Quantum Max Cut on a graph with 7 vertices and 11 edges

On 7 qubits, hᵢⱼ = (1 − SWAPᵢⱼ)/2 projects on a singlet. Bound the top eigenvalue λ of Σ hᵢⱼ over the 11 edges 1–2, 1–3, 1–4, 2–3, 2–7, 3–4, 3–6, 4–5, 5–6, 5–7, 6–7.

Bounds are rounded outwards (lower ones down, upper ones up). Percentages come from the printed bounds, and the share of λ that the matching achieves is rounded down.

Any state's score bounds λ from below. A maximum cut, {1,3,5,7} | {2,4,6}, misses 1–3, 5–7, and scores 9/2 as a product state. Singlets on the matching 2–7, 3–6, 4–5 leave 1/4 on the other edges, and score 3 + 8/4 = 5.

From above, a star of d edges has Σh ≤ (d+1)/2, so the positive parts of 2⟨h⟩ − 1 form a fractional matching. Its dual, yᵢ + yⱼ ≥ 1 with y = 1/2 on every vertex, gives λ ≤ (11 + 3.5)/2 = 7.25.

Squares of Hermitian operators are nonnegative, and expand by h² = h and {hᵢⱼ, hᵢₖ} = (hᵢⱼ + hᵢₖ − hⱼₖ)/2. Images are under (2 4)(5 7).
  (4 − 2h₁₂ − h₂₃ − 3h₂₇)² = 16 − 8h₁₂ − 4.5h₂₃ − 10.5h₂₇ − h₁₃ − 3h₁₇ − 1.5h₃₇, weight 6, 2 images
  (8 − 5(h₁₂ + h₂₇) − 2h₂₃)² = 64 − 37.5(h₁₂ + h₂₇) − 18h₂₃ − 5(h₁₃ + h₃₇) − 12.5h₁₇, weight 2, 2 images
  (7 − 3h₁₃ − 2(h₂₃ + h₃₄) − 4h₃₆)² = 49 − 21h₁₃ − 15(h₂₃ + h₃₄) − 26h₃₆ − 3(h₁₂ + h₁₄) − 6h₁₆ − 2h₂₄ − 4(h₂₆ + h₄₆), weight 5
  (3 − 2(h₅₆ + h₅₇ + h₆₇))² = 9 − 6(h₅₆ + h₅₇ + h₆₇), weight 23
The weighted sum is ≥ 0, with constant 2×6×16 + 2×2×64 + 5×49 + 23×9 = 900. Dropping non-edges, each coefficient of −h should reach 138:
  1–2, 1–4: 6×8 + 2×37.5 + 5×3 = 138
  1–3: 2×6×1 + 2×2×5 + 5×21 = 137, short by 1
  2–3, 3–4: 6×4.5 + 2×18 + 5×15 = 138
  2–7, 4–5: 6×10.5 + 2×37.5 = 138
  3–6: 5×26 = 130, short by 8
  5–6, 6–7: 23×6 = 138
  5–7: 23×6 = 138
Since h ≤ 1, λ ≤ (900 + 9)/138 < 6.5870.

Diagonalization certifies 5.98700 ≤ λ ≤ 5.98701. Measured from the lower end, the stars are 21% off and these squares 10%. At level k of a hierarchy, a semidefinite program finds the best sum of squares of degree-k polynomials in Paulis or swaps:
  Pauli level 1 (13 moments): λ ≤ 8.0387, 34% off
  swap level 1 (70 moments): λ ≤ 6.1436, 2.6% off
  Pauli level 2 (70 moments): λ ≤ 6.0367, 0.83% off
  swap level 2 (127 moments, 1 s): λ ≤ 5.98701, <0.001% off

Uncertified ⟨h⟩ at swap level 1 (in brackets, the top eigenstate), for one edge of each symmetry class: 0.58 (0.58) on 1–2, 0.26 (0.10) on 1–3, 0.53 (0.59) on 2–3, 0.75 (0.75) on 2–7, 0.76 (0.73) on 3–6, 0.55 (0.60) on 5–6, 0.30 (0.12) on 5–7. The relaxation puts 7.660 on the 21 pairs within {1…7}, where a total spin ≥ 1/2 allows (7 − 1)(7 + 3)/8 = 7.5. That constraint alone gives 6.0648, closing 50% of the gap.

Total spin 7/2 scores 0. For each lower total spin S, the top eigenvalue, and its bound from swap level 1 with ⟨hS²⟩ = S(S+1)⟨h⟩ imposed:
  S = 5/2, irrep [6,1], dimension 7 − 1 = 6: x/2 ≈ 2.809, where x² − 9x + 19 = 0; bound 2.810
  S = 3/2, irrep [5,2], dimension 21 − 7 = 14: 4.754; bound 4.869
  S = 1/2, irrep [4,3], dimension 35 − 21 = 14: 5.987; bound 6.062
Only S = 1/2 has a bound reaching λ.

By the printed squares alone, the matching achieves 5/6.5870 ≥ 75.9% of λ.